Ranking 5 shapes of H₄³⁺

Shape I: Sites 1–4 are fixed at (0,0,0), (0,1,1), (1,0,1) and (2,1,1), in units of 1.8/√2.
Shape II: Sites 1–4 are fixed in the xy plane at (0,0), (0,2), (1,1) and (3,1), with x in units of 0.9 and y in units of 0.9√3.
Shape III: Sites 1–4 are fixed at (0,1,1), (1,0,0), (1,2,0) and (2,1,1), in units of 1.8/√3.
Shape IV: Sites 1–4 are fixed in the xy plane at (0,0), (0,1), (1,1) and (2,1), in units of 1.8.
Shape V: Sites 1–4 are fixed at (0,0,0), (0,1,1), (1,1,2) and (2,2,2), in units of 1.8/√2.
Each site holds a proton. An electron in ℝ³ has H = −½Δ − Σ Zᵢ/rᵢ in atomic units, Zᵢ being the 4 charges and rᵢ its distances to them. How do I, II, III, IV and V rank by the ground energy E, and by E + U with the nuclear repulsion U?

Bounds are rounded outwards (lower ones down, upper ones up). Differences and the percentage come from the printed bounds.

First, each one's point group, its repulsion, and the upper bound from an atomic orbital exp(−Zᵢrᵢ) on the best site:
I (C₁): U = 4/1.8 + 1/√6.48 + 1/√9.72 is in [2.935809, 2.935810]. Site 3 feels the potential 3/1.8 ≈ 1.67, and gives E ≤ −2.03.
II (D₃h): U = 3/1.8 + 3/√9.72 is in [2.628917, 2.628918]. Site 3 is as in I.
III (D₂d): U = 4/1.8 + 2/√4.32 is in [3.184472, 3.184473]. Site 1 feels the potential 2/1.8 + 1/2.08 ≈ 1.59, and gives E ≤ −1.98.
IV (Cs): U = 3/1.8 + 1/√6.48 + 1/3.6 + 1/√16.2 is in [2.585733, 2.585734]. Site 3 feels the potential 2/1.8 + 1/2.55 ≈ 1.50, and gives E ≤ −1.91.
V (C₂): U = 3/1.8 + 2/√9.72 + 1/√19.44 is in [2.534971, 2.534972]. Site 2 feels the potential 2/1.8 + 1/3.12 ≈ 1.43, and gives E ≤ −1.84.

By Lieb's monotonicity theorem, E can't fall if none of the 6 distances shrinks.
E(I) ≤ E(II): going from one to the other stretches R₁₂ from 1.8 to 3.12 and R₂₄ from 2.55 to 3.12.
E(I) ≤ E(IV): going from one to the other stretches R₁₃ from 1.8 to 2.55, R₁₄ from 3.12 to 4.02 and R₂₄ from 2.55 to 3.6.
E(I) ≤ E(V): going from one to the other stretches R₁₃ from 1.8 to 3.12, R₁₄ from 3.12 to 4.41 and R₂₄ from 2.55 to 3.12.
E(III) ≤ E(IV): sending III's sites 1–4 to IV's 1, 2, 4, 3 stretches R₁₃ from 1.8 to 4.02, R₁₄ from 2.08 to 2.55 and R₂₃ from 2.08 to 3.6.
E(III) ≤ E(V): sending III's sites 1–4 to V's 1, 2, 4, 3 stretches R₁₃ from 1.8 to 4.41, R₁₄ from 2.08 to 3.12 and R₂₃ from 2.08 to 3.12.

Write E = −k²/2. Relative to −½Δ + k²/2, each k/rᵢ has the eigenvalue 1/n on the nth shell of Sturmians (hydrogen orbitals with exponent k) about its site. Raising these to 1/(N+1) past shell N can only strengthen the attraction, and dropping them only weaken it, so finite matrices enclose E (Birman–Schwinger). The table has these enclosures, and how many of the 10 pairs they order.
N | I | II | III | IV | V | by E | by E+U | time
2 | [−2.48, −1.78] | [−2.38, −1.57] | [−2.56, −1.95] | [−2.36, −1.53] | [−2.35, −1.49] | 0 | 0 | 40 ms
4 | [−2.321, −2.259] | [−2.170, −2.099] | [−2.451, −2.409] | [−2.12, −1.99] | [−2.09, −1.95] | 8 | 7 | 50 ms
6 | [−2.308, −2.288] | [−2.155, −2.133] | [−2.440, −2.423] | [−2.092, −2.063] | [−2.059, −2.027] | 10 | 7 | 0.1 s
9 | [−2.3026, −2.2959] | [−2.1488, −2.1413] | [−2.4360, −2.4305] | [−2.0849, −2.0756] | [−2.0516, −2.0419] | 10 | 9 | 1.1 s

N = 9 leaves open II/V in E + U. The ground state is invariant under its point group, and the same shells give a floor ρ under the second invariant level. So an invariant Gaussian trial function with variance σ² has Temple's E ≥ ⟨H⟩ − σ²/(ρ − ⟨H⟩).
II: 101 functions (1.7 s) give E ≤ ⟨H⟩ ≤ −2.1459667 and σ² ≤ 3.19×10⁻⁵; with ρ = −1.14, E(II) ≥ −2.1459667 − 3.19×10⁻⁵/1.0059667 ≥ −2.145999.
V: 226 functions (2.3 s) give E ≤ ⟨H⟩ ≤ −2.0480099 and σ² ≤ 3.87×10⁻⁵; with ρ = −1.34, E(V) ≥ −2.0480099 − 3.87×10⁻⁵/0.7080099 ≥ −2.048065.

With the best bounds above, the differences in E are I − III in [0.127, 0.141], II − I in [0.1499, 0.1567], IV − II in [0.0610, 0.0704] and V − IV in [0.0275, 0.0369]. So III < I < II < IV < V. The widest enclosure is 2.4% of the least difference between III and V, 0.382435. The single orbitals wrongly put I below III and II below III. The differences in E + U are V − II in [0.003954, 0.004045], IV − V in [0.0138, 0.0233], I − IV in [0.123, 0.140] and III − I in [0.108, 0.121]. So II < V < IV < I < III. II beats IV and II beats V in spite of more repulsion.